Lower bounds from smaller clusters, for d d d μ⁻ μ⁻

Five point charges move in continuous three-dimensional space, with H = Σ pᵢ²/2mᵢ + Σᵢ<ⱼ qᵢqⱼ/rᵢⱼ and ħ = 1. Particles 1 to 5 are d, d, d, μ⁻, μ⁻, with charges +1, +1, +1, −1, −1 and masses 17.75, 17.75, 17.75, 1, 1 in muon masses, so that energies are in muonic hartree. Only Coulomb forces act, and nothing decays. E is the bottom of the spectrum, at zero total momentum. No exclusion principle is imposed, as if identical particles were bosons or all had different internal states. Labels such as 14 name groups of particles. Bound E by splitting H.

Bounds are rounded outwards (lower ones down, upper ones up). Gaps, and percentages of them, come from the printed numbers.

If H is split into pieces, E is at least the sum of their ground energies. An attraction −g/r with kinetic energy νk²/2, where the momentum k is conjugate to the separation, has the ground energy −g²/(2ν). An isolated pair has ν = 1/mᵢ + 1/mⱼ:
attracting pairs | g | ν | energy alone
14, 15, 24, 25, 34, 35 | 1 | 1/17.75 + 1 | −0.4733

Drop the repulsions (12, 13, 23, 45) and divide each particle's kinetic energy equally among its attractions. Rounded down, the pairs get ν₁₄ = ν₁₅ = ν₂₄ = ν₂₅ = ν₃₄ = ν₃₅ = 0.3615, so E ≥ −½[6 × 1/0.3615] ≥ −8.2988. Tuning the shares was found to gain under 1%.

At zero total momentum p₁ can be eliminated, and any combination Σcₙpₙ with cⱼ − cᵢ = 1 (and c₁ = 0) is conjugate to the separation of i and j. A semidefinite program picks
k₁₄ = 0.242p₂ + 0.242p₃ + p₄ + 0.169p₅, ν₁₄ = 0.48
k₁₅ = 0.242p₂ + 0.242p₃ + 0.169p₄ + p₅, ν₁₅ = 0.48
k₂₄ = −0.242p₂ + 0.758p₄ − 0.073p₅, ν₂₄ = 0.48
k₂₅ = −0.242p₂ − 0.073p₄ + 0.758p₅, ν₂₅ = 0.48
k₃₄ = −0.242p₃ + 0.758p₄ − 0.073p₅, ν₃₄ = 0.48
k₃₅ = −0.242p₃ − 0.073p₄ + 0.758p₅, ν₃₅ = 0.48
To three decimals, Σνk² is 0.112p₂² + 0.112p₃² + 1.05p₄² + 1.05p₅² + 0.112p₂·p₃ + 0.112p₂·p₄ + 0.112p₂·p₅ + 0.112p₃·p₄ + 0.112p₃·p₅ + 0.112p₄·p₅, and twice the kinetic energy is 0.113p₂² + 0.113p₃² + 1.056p₄² + 1.056p₅² + 0.113p₂·p₃ + 0.113p₂·p₄ + 0.113p₂·p₅ + 0.113p₃·p₄ + 0.113p₃·p₅ + 0.113p₄·p₅. Unrounded, the latter minus the former is positive semidefinite. So E ≥ −½[6 × 1/0.48] = −6.2500.

A triple can also keep part of a repulsion. Each takes a positive part of the kinetic form, which fixes its three ν (rounded here, with their shares of the isolated values; the rest of each is spent in triples that lack that pair). Its energy is at least inf (hφ)/φ for its Hamiltonian h and any φ > 0 (Barta). Here log φ is a polynomial of 255 terms in compactified distances, and Bernstein expansions verify the infimum. With optimized shares:
145 (and likewise 245, 345): potential −0.18/r₁₄ − 0.18/r₁₅ + (1/3)/r₄₅, with ν₁₄ = 0.1183 (11%), ν₁₅ = 0.1183 (11%), ν₄₅ < 0.0001. Its pair 14 alone would have −0.1369, and the triple is above −0.13710.
124 (and likewise 125, 134, 135, 234, 235): potential −0.41/r₁₄ − 0.41/r₂₄ + 0.5/r₁₂, with ν₁₄ = 0.3274 (31%), ν₂₄ = 0.3274 (31%), ν₁₂ = 0.0008 (0.71%). Its pair 14 alone would have −0.2567, and the triple is above −0.25833.
So E ≥ −3 × 0.13710 − 6 × 0.25833 ≥ −1.9613.

From above, 300 correlated Gaussians give E ≤ −1.1416, in ball arithmetic. Relative to that energy:
pieces | E ≥ | gap | seconds
pairs, equal shares | −8.2988 | 627% | –
pairs, mixed momenta | −6.2500 | 447% | 0.03
triples | −1.9613 | 72% | 47
Thus −1.9613 ≤ E ≤ −1.1416, from the row for triples. Triples close 84% of the gap that pairs leave.

The rest is uncertified. The triples' own trial energies add up to −1.9515, so up to about 1.2% of their gap comes from bounding them, and the rest from the splitting. With the repulsions dropped, the best triples would give about −5.95. In the Gaussian state the repulsion is 1.38 (12, 13, 23) and 0.498 (45), or 37% of the pairs' gap of 5.1084. Each triple's mean in that state exceeds its bound. The last column is the loss, relative to |E|, of the best splitting without that triple and its copies.
triple | mean | excess, over all copies | loss without it
145 (×3) | −0.01259 | 0.37353 | 19%
124 (×6) | −0.18398 | 0.44610 | 260%

The relaxations' optimal ⟨1/r⟩, beside the Gaussian state's:
pairs | coupling | pairs' optimum | triples' optimum | Gaussians
12, 13, 23 | +1 | dropped | 0.22 | 0.460
14, 15, 24, 25, 34, 35 | −1 | 2.08 | 0.76 | 0.694
45 | +1 | dropped | under 0.003 | 0.498